Density-matrix conditions for an eight-site piece of the triangular lattice in the Hubbard model

The sites, with one orbital each, lie on a triangular grid:

 1       2   3
   4   5   6   7
 8

The 10 nearest-neighbour bonds are 2–3, 4–5–6–7, 1–4, 2–5, 2–6, 3–6, 3–7 and 4–8. The Hamiltonian is H = −t Σ hᵢⱼ + U Σ nᵢ↑nᵢ↓, where hᵢⱼ = Σσ (c†ᵢσ cⱼσ + h.c.) hops along a bond. Here t = −1 and U = 8, so energies are in units of |t|.

We bound E₀, the lowest energy of this finite lattice model with six electrons and any spin, by minimizing ⟨H⟩ under conditions that every two-electron density matrix obeys. The dual solutions are verified in interval arithmetic.

Bounds are rounded outwards (lower ones down, upper ones up). Gaps, gains and their percentages come from the printed numbers.

The one-electron levels are −2, −1.557, −1.192, −0.419, 0, 0.519, 1.654 and 2.995, so six free electrons close a shell below a gap of 0.773. The best determinant found, with Sᶻ = 2, gives E₀ ≤ −4.703 and a Lanczos vector of spin 0 over 3136 determinants gives E₀ ≤ −5.537, a correlation energy of 0.834.

Averaged over spin rotations and the symmetry (1↔8), the one- and two-electron density matrices have 751 distinct entries, which fix ⟨H⟩ and are tied by ⟨Σnᵢ⟩ = 6 and ⟨c†c(Σnᵢ − 6)⟩ = 0. Condition D asks for ⟨A†A⟩ ≥ 0 for every combination A of products cc, which gives blocks of 36 singlet and 28 triplet pairs. Alone, it lets all 15 electron pairs take the ground state of two electrons with the one-body terms divided by 5. That energy is at least −0.6862 for a singlet and −0.7115 for a triplet, so E₀ ≥ 15×(−0.7115) = −10.6725. This puts 3.00 electrons in one orbital.

Q does the same for c†c†, and G for c†c less a constant, with 64 charge and 64 spin operators. T1 and T2 ask for ⟨A†A + AA†⟩ ≥ 0 with A made of ccc or of c†cc, in which three-electron terms cancel; T2 has 512 spin-½ and 224 spin-3/2 operators. Symmetry splits the blocks further.

conditions | largest block | seconds | E₀ ≥ | gap/correlation energy
DQ | 29 | 0.3 | −7.381 | 221%
DG | 50 | 0.4 | −6.266 | 87%
DQG | 50 | 0.5 | −6.166 | 75%
DQG + T1 | 119 | 1.3 | −5.928 | 47%
DQG + T2 terms within a bond | 61 | 0.6 | −6.104 | 68%
DQG + T2 terms on any two sites | 136 | 0.9 | −5.950 | 50%
DQG + T1 + T2 | 364 | 24 | −5.676 | 17%

The optima found violate the missing conditions by these lowest eigenvalues, for A with a unit vector of coefficients over distinct products of spin orbitals.

optimum | Q (singlet, triplet) | G (charge, spin) | T1 (spin ½, 3/2) | T2 (spin ½, 3/2)
D | −2.0, −0.50 | −6.0, −1.0 | −2.0, −0.50 | −6.0, −1.0
DQ | imposed | −0.32, −0.42 | −0.14, −0.12 | −0.48, −0.47
DG | −0.072, ≥ 0 | imposed | −0.093, −0.026 | −0.11, −0.060
DQG | imposed | imposed | −0.077, −0.039 | −0.11, −0.064
DQG + T1 | imposed | imposed | imposed | −0.047, −0.045

A most violated T2 operator at the DQG optimum has 2%, 65% and 33% of its weight on one, two and three sites. Of the 0.490 that T1 and T2 gain together, T1 alone brings 49% and T2 within bonds 13%. Taking one block out of DQG lowers its unrounded bound by 2.710 for D's singlets, 0.270 for G's spin block, 0.100 for Q's singlets, 0.039 for D's triplets and 0.039 for G's charge block, and by under 0.001 for Q's triplets. Some of the uncertified optimal moments compare with the symmetry-averaged trial state's as follows.

moment | DQ | DQG | all five | trial state
⟨n₁⟩ | 0.678 | 0.753 | 0.739 | 0.725
⟨n₂⟩ | 0.764 | 0.765 | 0.777 | 0.777
⟨n₃⟩ | 0.769 | 0.760 | 0.759 | 0.757
⟨n₄⟩ | 0.746 | 0.684 | 0.662 | 0.637
⟨n₅⟩ | 0.770 | 0.748 | 0.753 | 0.773
⟨n₁↑n₁↓⟩ | 0.001 | 0.004 | 0.005 | 0.005
⟨n₂↑n₂↓⟩ | 0.005 | 0.009 | 0.013 | 0.015
⟨n₃↑n₃↓⟩ | 0.005 | 0.010 | 0.014 | 0.016
⟨n₄↑n₄↓⟩ | 0.009 | 0.023 | 0.028 | 0.027
⟨n₅↑n₅↓⟩ | 0.006 | 0.009 | 0.016 | 0.020
⟨h₁₄⟩ | −1.091 | −0.914 | −0.892 | −0.925
⟨h₂₃⟩ | −1.087 | −0.769 | −0.727 | −0.777
⟨h₂₅⟩ | −0.607 | −0.629 | −0.551 | −0.471
⟨h₂₆⟩ | −0.316 | −0.433 | −0.458 | −0.447
⟨h₃₆⟩ | −0.281 | −0.380 | −0.428 | −0.426
⟨S₁·S₄⟩ | −0.413 | −0.199 | −0.178 | −0.176
⟨S₂·S₃⟩ | −0.557 | −0.193 | −0.201 | −0.282
⟨S₂·S₅⟩ | −0.105 | −0.080 | −0.039 | 0.017
⟨S₂·S₆⟩ | −0.007 | −0.003 | 0.002 | 0.018
natural occupation 2 | 1.770 | 1.560 | 1.505 | 1.527
natural occupation 3 | 1.610 | 1.228 | 1.328 | 1.494
natural occupation 4 | 0.266 | 0.570 | 0.576 | 0.516
natural occupation 5 | 0.156 | 0.450 | 0.438 | 0.351

As U varies, the first three rungs give these lower bounds.

U | best determinant | trial spin | E₀ ≤ | DQ | DG | DQG | last gap/correlation energy
−4 | −15.914 | 0 | −16.726 | −61.384 | −16.937 | −16.928 | 25%
1 | −8.258 | 0 | −8.378 | −8.607 | −8.397 | −8.393 | 13%
2 | −7.057 | 0 | −7.540 | −8.141 | −7.623 | −7.604 | 13%
4 | −5.488 | 0 | −6.479 | −7.696 | −6.797 | −6.741 | 26%
8 | −4.703 | 0 | −5.537 | −7.381 | −6.266 | −6.166 | 75%
16 | −4.649 | 0 | −4.945 | −7.202 | −6.007 | −5.856 | 308%